Masses 1, 4, 5, 10 and 10 with charges 1, 1, 2, 3 and 3 in a 3D trap, at coupling 0.2

In the 3D continuum (ħ = 1), with no exchange symmetry imposed,
H = p₁²/2 + p₂²/8 + p₃²/10 + p₄²/20 + p₅²/20 + r₁²/2 + r₂²/2 + r₃² + 3r₄²/2 + 3r₅²/2 + 0.2/r₁₂ + 0.4/r₁₃ + 0.6/r₁₄ + 0.6/r₁₅ + 0.4/r₂₃ + 0.6/r₂₄ + 0.6/r₂₅ + 1.2/r₃₄ + 1.2/r₃₅ + 1.8/r₄₅.
Bound the lowest energy E.

Final and intermediate bounds are rounded outwards (lower ones down, upper ones up), with their coefficients rounded in the safe direction. Gaps come from the printed bounds.

1. No repulsion. Dropping the positive repulsion leaves independent oscillators, so E ≥ (3/2)(1 + 1/2 + √10/5 + √30/10 + √30/10) ≥ 4.84.

2. Tangents. By convexity in r², g/r ≥ 3g/(2d) − gr²/(2d³):
d = 2: 0.2/r₁₂ ≥ 0.15 − 0.025r₁₂²/2
d = 1.7: 0.4/r₁₃ ≥ 0.352 − 0.082r₁₃²/2
d = 1.6: 0.6/r₁₄ ≥ 0.562 − 0.147r₁₄²/2
d = 1.6: 0.6/r₁₅ ≥ 0.562 − 0.147r₁₅²/2
d = 1.5: 0.4/r₂₃ ≥ 0.4 − 0.119r₂₃²/2
d = 1.4: 0.6/r₂₄ ≥ 0.642 − 0.219r₂₄²/2
d = 1.4: 0.6/r₂₅ ≥ 0.642 − 0.219r₂₅²/2
d = 1.3: 1.2/r₃₄ ≥ 1.384 − 0.547r₃₄²/2
d = 1.3: 1.2/r₃₅ ≥ 1.384 − 0.547r₃₅²/2
d = 1.3: 1.8/r₄₅ ≥ 2.076 − 0.820r₄₅²/2
The potential is then at least 8.154 + Σ Kᵢⱼrᵢ·rⱼ/2, with K = [0.599, 0.025, 0.082, 0.147, 0.147; 0.025, 0.418, 0.119, 0.219, 0.219; 0.082, 0.119, 0.705, 0.547, 0.547; 0.147, 0.219, 0.547, 1.267, 0.82; 0.147, 0.219, 0.547, 0.82, 1.267].

3. A sum of squares. For symmetric B and the mass matrix M, Σ ‖(∇ⱼ + (Br)ⱼ)ψ‖²/(2mⱼ) ≥ 0 says that the kinetic energy plus r·BM⁻¹Br/2 is at least (3/2)Σ Bᵢᵢ/mᵢ. B = [0.76, 0.02, 0.06, 0.12, 0.12; 0.02, 1.25, 0.12, 0.27, 0.27; 0.06, 0.12, 1.72, 0.69, 0.69; 0.12, 0.27, 0.69, 3.18, 1.09; 0.12, 0.27, 0.69, 1.09, 3.18] leaves
K − BM⁻¹B = [0.0177, −0.00437, −0.0014, −0.00507, −0.00507; −0.00437, 0.009515, 0.00176, 0.000375, 0.000375; −0.0014, 0.00176, 0.0109, −0.00029, −0.00029; −0.00507, 0.000375, −0.00029, 0.009105, −0.001085; −0.00507, 0.000375, −0.00029, −0.001085, 0.009105],
which is diagonally dominant, hence nonnegative. Dropping it, E ≥ 8.154 + (3/2)(0.76 + 1.25/4 + 1.72/5 + 3.18/10 + 3.18/10) ≥ 11.23.

4. A Gaussian trial state. In exp(−r·Cr/20), ⟨pᵢ²⟩ = 0.15Cᵢᵢ, and each Cartesian component has the covariance 5C⁻¹. A component of rᵢⱼ has the variance σ² = 5(C⁻¹ᵢᵢ + C⁻¹ⱼⱼ − 2C⁻¹ᵢⱼ), and ⟨1/rᵢⱼ⟩ = √(2/π)/σ. Take C = [7, 0, 1, 1, 1; 0, 11, 2, 3, 3; 1, 2, 17, 7, 7; 1, 3, 7, 29, 13; 1, 3, 7, 13, 29], whose leading minors are 7, 77, 1270, 32542, 716224, with C⁻¹ = [103520, 1856, −4832, −1792, −1792; 1856, 68224, −4736, −4128, −4128; −4832, −4736, 49376, −7776, −7776; −1792, −4128, −7776, 32542, −12222; −1792, −4128, −7776, −12222, 32542]/716224.
Kinetic energy: 0.075(7 + 11/4 + 17/5 + 29/10 + 29/10) ≤ 1.422
Trap: (15/2)(103520 + 68224 + 2·49376 + 3·32542 + 3·32542)/716224 ≤ 4.878
Repulsion: √(286489.6/π)·(0.2/√168032 + 0.4/√162560 + 0.6/√139646 + 0.6/√139646 + 0.4/√127072 + 0.6/√109022 + 0.6/√109022 + 1.2/√97470 + 1.2/√97470 + 1.8/√89528) ≤ 6.992
So E ≤ 1.422 + 4.878 + 6.992 ≤ 13.30.

Result: 11.23 ≤ E ≤ 13.30. The gap is 24.5% of the trial energy's rise above step 1, 8.46.

Second case. With no exchange symmetry imposed,
H = p₁²/2 + p₂²/8 + p₃²/10 + p₄²/20 + p₅²/20 + r₁²/2 + r₂²/2 + r₃² + 3r₄²/2 + 3r₅²/2 + 1/r₁₂ + 2/r₁₃ + 3/r₁₄ + 3/r₁₅ + 2/r₂₃ + 3/r₂₄ + 3/r₂₅ + 6/r₃₄ + 6/r₃₅ + 9/r₄₅.

1. No repulsion. As in the last case.

2. Tangents. By convexity in r², g/r ≥ 3g/(2d) − gr²/(2d³):
d = 3.722: 1/r₁₂ ≥ 0.403 − 0.020r₁₂²/2
d = 2.23: 2/r₁₃ ≥ 1.345 − 0.181r₁₃²/2
d = 2.25: 3/r₁₄ ≥ 2 − 0.264r₁₄²/2
d = 2.31: 3/r₁₅ ≥ 1.948 − 0.244r₁₅²/2
d = 2.14: 2/r₂₃ ≥ 1.401 − 0.205r₂₃²/2
d = 2.22: 3/r₂₄ ≥ 2.027 − 0.275r₂₄²/2
d = 2.33: 3/r₂₅ ≥ 1.931 − 0.238r₂₅²/2
d = 2.2: 6/r₃₄ ≥ 4.090 − 0.564r₃₄²/2
d = 2.2: 6/r₃₅ ≥ 4.090 − 0.564r₃₅²/2
d = 2.2: 9/r₄₅ ≥ 6.136 − 0.846r₄₅²/2
The potential is then at least 25.371 + Σ Kᵢⱼrᵢ·rⱼ/2, with K = [0.291, 0.02, 0.181, 0.264, 0.244; 0.02, 0.262, 0.205, 0.275, 0.238; 0.181, 0.205, 0.486, 0.564, 0.564; 0.264, 0.275, 0.564, 1.051, 0.846; 0.244, 0.238, 0.564, 0.846, 1.108].

3. A sum of squares. B = [0.51, −0.01, 0.19, 0.27, 0.23; −0.01, 0.91, 0.33, 0.4, 0.28; 0.19, 0.33, 1.22, 0.77, 0.78; 0.27, 0.4, 0.77, 2.59, 1.18; 0.23, 0.28, 0.78, 1.18, 2.77] leaves
K − BM⁻¹B = [0.011075, −0.002405, −0.000165, 0.00097, 0.00219; −0.002405, 0.009255, −0.001335, −0.00076, 0.00036; −0.000165, −0.001335, 0.004865, 0.00035, −0.00004; 0.00097, −0.00076, 0.00035, 0.00947, 0.0033; 0.00219, 0.00036, −0.00004, 0.0033, 0.00729],
which is diagonally dominant, hence nonnegative. Dropping it, E ≥ 25.371 + (3/2)(0.51 + 0.91/4 + 1.22/5 + 2.59/10 + 2.77/10) ≥ 27.64.

4. A Gaussian trial state. Take C = [6, 0, 1, 2, 2; 0, 12, 3, 3, 2; 1, 3, 11, 9, 9; 2, 3, 9, 24, 14; 2, 2, 9, 14, 24], whose leading minors are 6, 72, 726, 11883, 164774, with C⁻¹ = [28497, 710, −414, −1484, −1413; 710, 14820, −4000, −806, 676; −414, −4000, 25540, −5564, −5964; −1484, −806, −5564, 11896, −4662; −1413, 676, −5964, −4662, 11883]/164774.
Kinetic energy: 0.075(6 + 12/4 + 11/5 + 24/10 + 24/10) = 1.2
Trap: (15/2)(28497 + 14820 + 2·25540 + 3·11896 + 3·11883)/164774 ≤ 7.544
Repulsion: √(65909.6/π)·(1/√41897 + 2/√54865 + 3/√43361 + 3/√43206 + 2/√48360 + 3/√28328 + 3/√25351 + 6/√48564 + 6/√49351 + 9/√33103) ≤ 27.771
So E ≤ 1.2 + 7.544 + 27.771 ≤ 36.52.

Result: 27.64 ≤ E ≤ 36.52. The gap is 28.0% of the trial energy's rise above step 1, 31.68.